Three proposed lower bounds for Dy⁴⁴⁺

In atomic units and in the continuum, 22 electrons around a fixed charge 66 have H = Σ (pᵢ²/2 − 66/rᵢ) + Σ 1/rᵢⱼ, with 231 pairs. E is the lowest energy.
Test these claims.
(a) The repulsion is at least the Hartree energy, and so at least its tangent at a cloud with potential 22(1/r − 15/(e^(15r) − 1)), whose self-energy is below 22²·15/7. The screened levels sum to at least −9317.3, so E ≥ −9317.3 − 22²·15/7.
(b) Bazley's projection gives a pair a repulsion of at least 1056/35, from ⟨r₁₂⟩ = 35/1056. With 231 pairs added to the bare shells, E ≥ −2178·(2 + 8/4 + 12/9) + 231·1056/35.
(c) The shells hold 2, 8, 12. Each electron is screened by those in lower shells and by half of the others in its own, so E ≥ −2·65.5²/2 − 8·60.5²/8 − 12·50.5²/18.

Final and intermediate bounds are rounded outwards (lower ones down, upper ones up) unless marked otherwise, with their coefficients rounded in the safe direction. The gap comes from the printed bounds.

1. A trial state. For this bound, take the filling 1s² 2p⁶ 2s² 3d¹⁰ 3s², which needn't be the atom's own. Average over determinants and drop exchange. By Newton's theorem each pair repels by at most ⟨1/r⟩ of its later member, so each subshell sees a point charge Z* and can be hydrogenic. Within a nodeless one there is a further factor 1 − C(4n, 2n)/16ⁿ, at most 5/8 for 1s, 0.73 for 2p and 0.78 for 3d. Some combination of hydrogenic 1s, 2s and 3s is orthogonal to the 1s and 2s already chosen, and serves as 3s with energy at most −Z*²/18; likewise for 2s.
1s²: Z* = 66 − 5/16 = 65.6875, energy −2·65.6875²/2 ≤ −4314
2p⁶: Z* = 66 − 2 − 2.5·0.73 = 62.175, energy −6·62.175²/8 ≤ −2899
2s²: Z* = 66 − 8 − 0.5 = 57.5, energy −2·57.5²/8 ≤ −826
3d¹⁰: Z* = 66 − 10 − 4.5·0.78 = 52.49, energy −10·52.49²/18 ≤ −1530
3s²: Z* = 66 − 20 − 0.5 = 45.5, energy −2·45.5²/18 ≤ −230
The sum gives E ≤ −9799.

2. A bound that holds. The bare shells give −2178·(2 + 8/4 + 12/9) = −11616. Let v = δ/(e^(δr) − 1). Lowering the centrifugal 1/r² to v² + δv makes −66v solvable (Eckart), with levels −(66/n − nδ/2)²/2 for all ℓ < n. Once n²δ ≥ 132 a level counts as 0, which is higher. Their filled sum is at least
S = −(66 − δ/2)² − 4(33 − δ)² − 6(22 − 3δ/2)² = −11616 + 726δ − 71δ²/4.
A cloud with potential Q(1/r − v) turns p²/2 − 66/r into Q/66 of the screened operator plus 1 − Q/66 of the bare one, and each is filled separately. The kernel (1 − e^(−μr))/r < 1/r is positive definite, and completing its square about a potential u(r)/r with u(0) = 0 gives Σ 1/rᵢⱼ ≥ Σ u(rᵢ)/rᵢ − ½∫(u′² + u″²/μ²)dr − 11μ. For u = Q(1 − rv) the integral term is Q²(δ + δ³/(5μ²))(15 − π²)/36, and (15 − π²)/36 < 1/7. The rows show the best Q from a scan of integers, and one other.
Q = 22, μ = 1.4δ: E ≥ (1/3)S − (2/3)·11616 − (484/7 + 484/(35·1.4²) + 22·1.4/2)δ ≥ −11616 + 150.4δ − 5.917δ², at least −10661 for δ = 13.
Q = 25, μ = 1.5δ: E ≥ (25/66)S − (41/66)·11616 − (625/7 + 625/(35·1.5²) + 22·1.5/2)δ ≥ −11616 + 161.2δ − 6.724δ², at least −10650 for δ = 12.

3. The claims.
(a) comes to about −10354, which the bounds here don't decide. The argument fails. The Hartree energy counts 22²/2 pairs where there are 231, and knows nothing of exchange or correlation. Step 2 pays for that through μ.
(b) comes to −4647 (rounded down), and is false: the trial state lies at least 5152 below it. The projection only counts pairs with both electrons in 1s, and at most one of the 231 is there.
(c) comes to −9651 (rounded down), and is false: the trial state lies at least 148 below it. Newton's theorem makes that the most screening, not the least, so the number is an upper bound.

Result: −10650 ≤ E ≤ −9799. The gap is 8.7% of the trial state's total binding, 9799.